Bounds on ground-state correlations in the ionic Hubbard model on the triangular necklace at n = 5/6

Spin-½ electrons move on an infinite one-dimensional lattice with sites A, B and C in each cell. Each cell's bonds, with the far end's cell offset in brackets, are of three types:
  α (in triangles): A–B, A–C, with t = 1
  β (in triangles): B–C, with t = 1
  γ (backbone): A–A(1), with t = 0.5
Coordination numbers are 4 for A, and 2 for B and C.

  H = −Σ_bonds t T_ij + Σ_sites [U d_i + ε n_i],

with T_ij = Σ_σ (c†_iσ c_jσ + h.c.), n_i = n_i↑ + n_i↓ and d_i = n_i↑ n_i↓. Here U = 3; ε = 0.5 on A; ε = −0.5 on B and C. There are n = 5/6 electrons per site, or 5/2 per cell, and e is the ground-state energy per site. What can be proved about ⟨n(A0)⟩ and ⟨d(B0)⟩ and about other local means, in any ground state averaged over the translations and point symmetries of H? Sites are named by position, so B1 is site B of cell 1.

Bounds and proved ranges are rounded outwards (lower ends down, upper ends up). Percentages and ratios come from the printed numbers.

Averaging also over spin rotations changes none of the means bounded here. The state's expectation values (moments) have the given density, and obey four more kinds of constraint. Minimizing and maximizing a mean over all symmetric moments that do so is a semidefinite program, whose dual certifies the range.

Positivity: ⟨O†O⟩ ≥ 0 for every O on one bond, and for all linear combinations of the following. Operators are taken from windows: those of radius 0 to 4, counted in bonds, around the site B0 hold 1, 3, 5, 11 and 17 sites. The largest supplies c_i; b_i. That of radius 2 supplies S_i; {n_i, n_i²}; c_i c_i; c†_i c_j; c_i c_j; ñ_i c_j; S_i c_j; c†_i c_j c_j; S_i S_j; S_i c_l. Here a pair i, j is a bond; l is two bonds from i; ñ_i = n_i − 1; b_iσ = (2n_i,−σ − 1)c_iσ; S is the spin. Adjoints and all spin components are included. Positivity is also imposed for all O on the sites A0 B0 C0 A1. These involve 848 moments and give e ≥ −1.0522.

Energy: a ground state lies below every trial state. Uncorrelated sites, filled at random so as to minimize just the on-site terms, have energy −0.25. A Hartree–Fock state in a doubled cell (local spins up to 0.35, a net spin of 0.03 per site, densities that differ by up to 0.30 on equivalent sites) gives e ≤ −0.9324. Matrix-product states of bond dimension 16, 40 and 100 give e ≤ −1.0335, −1.0386 and −1.0396. So the moments' energy is held below −1.0396.

Stationarity: ⟨[H, O]⟩ = 0 for every number-conserving O. A search among O of low degree gave 31 independent equations with no new moments, raising the bound to −1.0509. Of five simple examples, the three most violated without stationarity follow. We write P_ij = c†_i↑ c†_i↓ c_j↓ c_j↑ + h.c., X_ij = Σ_σ (c†_iσ c_jσ + h.c.) n_i,−σ, Y_ij = Σ_σ (c†_iσ c_jσ + h.c.)(n_i,−σ − n_j,−σ)², S_ij = ½ c†_i σ c_j + h.c. (σ being the Pauli matrices) and R_kij = c†_k↑ c†_k↓ (c_i↓ c_j↑ + c_j↓ c_i↑) + h.c.
O = Σ_σ c†_iσ c_jσ − h.c., with i = B0, j = A0, gives after merging equivalent terms
  −2⟨n(A0)⟩ + 2⟨n(B0)⟩ − 2⟨T(A0,B0)⟩ − 3⟨X(A0,B0)⟩ + 3⟨X(B0,A0)⟩ + ⟨T(B0,C0)⟩ + ⟨T(B0,A1)⟩ = 0.
From the best trial state's unrounded means these terms are about −1.52, 1.74, −1.54, −0.84, 0.83, 1.48 and −0.15, which cancel to two decimals. Without stationarity, the moments found at the lowest and highest ⟨n(A0)⟩ make it 0.48 and −0.69.
O = Σ_σ n_i,−σ c†_iσ c_jσ − h.c., with i = A0, j = B0, gives after merging equivalent terms
  4⟨d(A0)⟩ − ⟨n(A0) n(B0)⟩ + 4⟨S(A0)·S(B0)⟩ + 2⟨P(A0,B0)⟩ + 3.5⟨X(A0,B0)⟩ − 1.5⟨X(B0,A0)⟩ + 1.5⟨Y(A0,B0)⟩ − 0.5⟨n(A0) T(B0,C0)⟩ + 2⟨S(A0)·S(B0,C0)⟩ + ⟨R(A0,B0,C0)⟩ − 0.5⟨n(A0) T(B0,A1)⟩ + 2⟨S(A0)·S(B0,A1)⟩ + ⟨R(A0,B0,A1)⟩ = 0.
From the best trial state's unrounded means these terms are about 0.29, −0.59, −0.29, 0.11, 0.98, −0.41, 0.63, −0.50, −0.29, 0.13, 0.11, −0.28 and 0.11, which cancel to two decimals. Without stationarity, the moments found at the lowest and highest ⟨n(A0)⟩ make it −0.16 and 0.25.
O = Σ_σ n_i,−σ c†_iσ c_jσ − h.c., with i = B0, j = A0, gives after merging equivalent terms
  4⟨d(B0)⟩ − ⟨n(A0) n(B0)⟩ + 4⟨S(A0)·S(B0)⟩ + 2⟨P(A0,B0)⟩ − 1.5⟨X(A0,B0)⟩ + 0.5⟨X(B0,A0)⟩ + 1.5⟨Y(A0,B0)⟩ + ⟨X(B0,C0)⟩ + ⟨X(B0,A1)⟩ − 0.5⟨n(B0) T(A0,C0)⟩ + 2⟨S(B0)·S(A0,C0)⟩ + ⟨R(B0,A0,C0)⟩ = 0.
From the best trial state's unrounded means these terms are about 0.348, −0.594, −0.287, 0.108, −0.421, 0.138, 0.632, 0.617, −0.023, −0.209, −0.565 and 0.256, which cancel to three decimals. Without stationarity, the moments found at the lowest and highest ⟨n(A0)⟩ make it 0.21 and −0.23.

Stability: the state is a ground state of H − μN for some chemical potential μ, so ⟨O†[H − μN, O]⟩ ≥ 0. This is imposed for linear combinations of one-site operators from the window of radius 2. Since μ is unknown, they have to conserve N. For Hermitian O it is the sum rule ⟨[O, [H, O]]⟩ ≥ 0:
  O = d(A0) gives 2⟨X(A0,B0)⟩ + ⟨X(A0,A1)⟩ ≥ 0;
  O = n(A0) gives 2⟨T(A0,B0)⟩ + ⟨T(A0,A1)⟩ ≥ 0.

The table has the proved ranges as constraints are added, and then as some are weakened again.
constraints | ⟨n(A0)⟩ | ⟨d(B0)⟩ | seconds
single bonds and energy | 0.184 to 1.457 | 0.0000 to 0.3823 | 0.1
positivity and energy | 0.628 to 0.843 | 0.0596 to 0.1245 | 10
+ stationarity | 0.669 to 0.764 | 0.0853 to 0.1062 | 11
+ stability | 0.669 to 0.764 | 0.0853 to 0.1062 | 10
all four, with the mean-field ceiling −0.9324 | 0.579 to 0.838 | 0.0652 to 0.1791 | 9
no energy ceiling | 0.291 to 1.346 | 0.0000 to 0.4607 | 8
no energy ceiling and no stability | 0.156 to 1.851 | 0.0000 to 0.5110 | 8
For ⟨n(A0)⟩, stationarity narrows the range by 56%. With no ceiling it is 11 times as wide, and there stability cuts 38% of the range. For ⟨d(B0)⟩, stationarity narrows the range by 68%. With no ceiling it is 22 times as wide, and there stability cuts 10% of the range.

With all constraints, the proved ranges are these, beside uncertified values.
mean | bonds apart | proved range | best trial state | mean field
⟨n(A0)⟩ | 0 | 0.669 to 0.764 | 0.758 | 0.664
⟨n(B0)⟩ | 0 | 0.868 to 0.916 | 0.871 | 0.918
⟨d(B0)⟩ | 0 | 0.0853 to 0.1062 | 0.0870 | 0.1556
⟨d(A0)⟩ | 0 | 0.049 to 0.089 | 0.072 | 0.081
⟨T(A0,A1)⟩ | 1 | 0.489 to 0.787 | 0.704 | 0.373
⟨T(B0,C0)⟩ | 1 | 1.087 to 1.494 | 1.478 | 1.080
⟨T(A0,B0)⟩ | 1 | 0.742 to 0.989 | 0.768 | 1.060
⟨S(A0)·S(A1)⟩ | 1 | −0.154 to 0.031 | −0.081 | −0.003
⟨S(B0)·S(C0)⟩ | 1 | −0.439 to −0.221 | −0.431 | −0.120
⟨S(A0)·S(B0)⟩ | 1 | −0.162 to −0.062 | −0.072 | −0.135
⟨S(A0)·S(A2)⟩ | 2 | −0.266 to 0.104 | −0.045 | 0.032
⟨n(B0) n(C0)⟩ | 1 | 0.579 to 0.720 | 0.585 | 0.675
⟨n(A0) n(A1)⟩ | 1 | 0.368 to 0.587 | 0.524 | 0.407
⟨n(A0) n(B0)⟩ | 1 | 0.511 to 0.601 | 0.594 | 0.472
⟨n(A0) n(A2)⟩ | 2 | 0.185 to 0.810 | 0.566 | 0.451
⟨P(A0,B0)⟩ | 1 | 0.047 to 0.085 | 0.054 | 0.146

The sign of the spin correlation is antiferromagnetic for ⟨S(B0)·S(C0)⟩ and ⟨S(A0)·S(B0)⟩, and left open for ⟨S(A0)·S(A1)⟩ and ⟨S(A0)·S(A2)⟩. The ranges prove, for instance, ⟨n(B0)⟩ > ⟨n(A0)⟩, ⟨T(B0,C0)⟩ > ⟨T(A0,A1)⟩, ⟨T(B0,C0)⟩ > ⟨T(A0,B0)⟩ and ⟨S(A0)·S(A1)⟩ > ⟨S(B0)·S(C0)⟩. They exclude the mean-field value of 9 of these means. The energy itself is known to 1.4% of the 0.7896 gained over the uncorrelated sites: −1.0509 ≤ e ≤ −1.0396.